Free energy of a spin-1/2 Heisenberg cluster on an open chain of 8

Quantum spins a, b, c, d, e, f, g, h of size 1/2 have H = ΣJ S·S′ = a·b + c·d + e·f + g·h + 2 (b·c + d·e + f·g). With ħ and Boltzmann's constant 1, bound F = −T ln Z at T = 1.

Bounds are rounded outwards (lower ones down, upper ones up), and the gaps between them come from the printed numbers.

There are 2⁸ = 256 states. With X = S(S + 1) = 3/4, the means mₙ of Hⁿ over them are m₁ = 0, m₂ = ΣJ²XX′/3 = (4×(3/4)² + 3×4×(3/4)²)/3 = 3 and, with no triangles, m₃ = −ΣJ³XX′/6 = −(4×(3/4)² + 3×8×(3/4)²)/6 = −21/8. Exact integer traces give the next ones as 753/32, −1875/32, 40245/128, −38283/32.

Adding angular momenta, a·b ≥ −3/4, 2 b·c ≥ −3/2, c·d ≥ −3/4, 2 d·e ≥ −3/2, e·f ≥ −3/4, 2 f·g ≥ −3/2 and g·h ≥ −3/4, so H ≥ −15/2. Parallel spins give the ceiling 5/2.

Z/256 is the mean over the spectrum of φ(x) = exp(−x), whose derivatives alternate in sign. A Gauss, Radau or Lobatto rule replaces the spectrum by a few weighted nodes with the same first K moments. It fixes none, one or both of those two ends as nodes, and the others are the roots of an orthogonal polynomial. By Hermite's remainder it overestimates Z if it has a node at −15/2, and otherwise underestimates it.
K = 2: Radau gives (4/79) φ(−15/2) + (75/79) φ(2/5) ≈ 91.546 + 0.636, so F ≥ −10.069.
   Radau gives (25/37) φ(−6/5) + (12/37) φ(5/2) ≈ 2.243 + 0.027, so F ≤ −6.364.
K = 3: Lobatto gives (29/1880) φ(−15/2) + 0.7139 φ(−11/14) + (249/920) φ(5/2) ≈ 27.89 + 1.57 + 0.02, so F ≥ −8.929.
   Gauss, from the roots of 8x² + 7x − 24, gives 0.3776 φ((−7 − √817)/16) + 0.6224 φ((−7 + √817)/16) ≈ 3.490 + 0.162, so F ≤ −6.840.
K = 4: Radau, from the roots of 332x² + 73x − 909, gives (58/11479) φ(−15/2) + 0.45307 φ(−1.768) + 0.54188 φ(1.548) ≈ 9.136 + 2.655 + 0.115, so F ≥ −8.023.
   Radau, from the roots of 4x² + 11x − 3, gives (29/143) φ(−3) + (8/13) φ(1/4) + (2/11) φ(5/2) ≈ 4.073 + 0.479 + 0.015, so F ≤ −7.064.
K = 5: Lobatto, from the roots of 7192x² + 14388x − 9629, gives 0.0019450 φ(−15/2) + 0.27082 φ(−2.5298) + 0.56748 φ(0.52923) + 0.15975 φ(5/2) ≈ 3.517 + 3.399 + 0.334 + 0.013, so F ≥ −7.528.
   Gauss, from the roots of 1392x³ + 3428x² − 7919x − 6630, gives 0.10303 φ(−3.6612) + 0.5107 φ(−0.6892) + 0.3863 φ(1.888) ≈ 4.009 + 1.017 + 0.058, so F ≤ −7.171.
K = 6: Radau, from the roots of x³ + 1.70465x² − 5.85560x − 2.68758, gives 0.00069754 φ(−15/2) + 0.14395 φ(−3.2514) + 0.50653 φ(−0.4202) + 0.34882 φ(1.967) ≈ 1.261 + 3.718 + 0.771 + 0.049, so F ≥ −7.303.
   Radau, from the roots of x³ + 4.2636x² − 0.73621x − 6.1137, gives 0.061591 φ(−4.0763) + 0.39685 φ(−1.3219) + 0.42348 φ(1.1346) + 0.1181 φ(5/2) ≈ 3.6294 + 1.4884 + 0.1362 + 0.0097, so F ≤ −7.206.

Twenty traces took 0.03 s. Gaps are relative to −T ln 256 − F, which is 1.68 at the last row's midpoint, and K = 11 is skipped.
K | F ≥ | F ≤ | gap
6 | −7.303 | −7.206 | 5.8%
7 | −7.244 | −7.218 | 1.5%
8 | −7.2275 | −7.2220 | 0.33%
9 | −7.22320 | −7.22246 | 0.044%
10 | −7.222638 | −7.222538 | 0.0060%
12 | −7.2225525 | −7.2225510 | 8.9×10⁻⁵%
For the lower bound at K = 6, the floor −4.89 from a certified diagonalization gives −7.231.

Lieb's coherent-state bounds put Z/256 between those of classical spins of lengths S and S + 1. On this tree they are products of sinh(u)/u over bonds, where u is |J|/T times the two lengths. The shorter spins have u = 1/4 (×4), 1/2 (×3) and the longer ones 9/4 (×4), 9/2 (×3), so −15.40 ≤ F ≤ −5.71.

The susceptibility has χT = tr M²e^(−H/T)/Z, with M = ΣSᶻ. The same rules bound that trace, on the spectrum weighted by M², and it is divided by the opposite bound on Z. The mean of M² over all states is ΣX/3 = 2, that of M²H is (2/9)ΣJXX′ = 5/4, and higher powers of H give 23/4, 145/32, 531/16, −45/32. With K = 12:
T | F ≥ | F ≤ | χT ≥ | χT ≤
4 | −22.581 | −22.580 | 1.684 | 1.685
2 | −11.923 | −11.922 | 1.381 | 1.382
1 | −7.223 | −7.222 | 0.914 | 0.915
1/2 | −5.640 | −5.638 | 0.552 | 0.556
1/4 | −5.42 | −5.20 | 0.20 | 1.84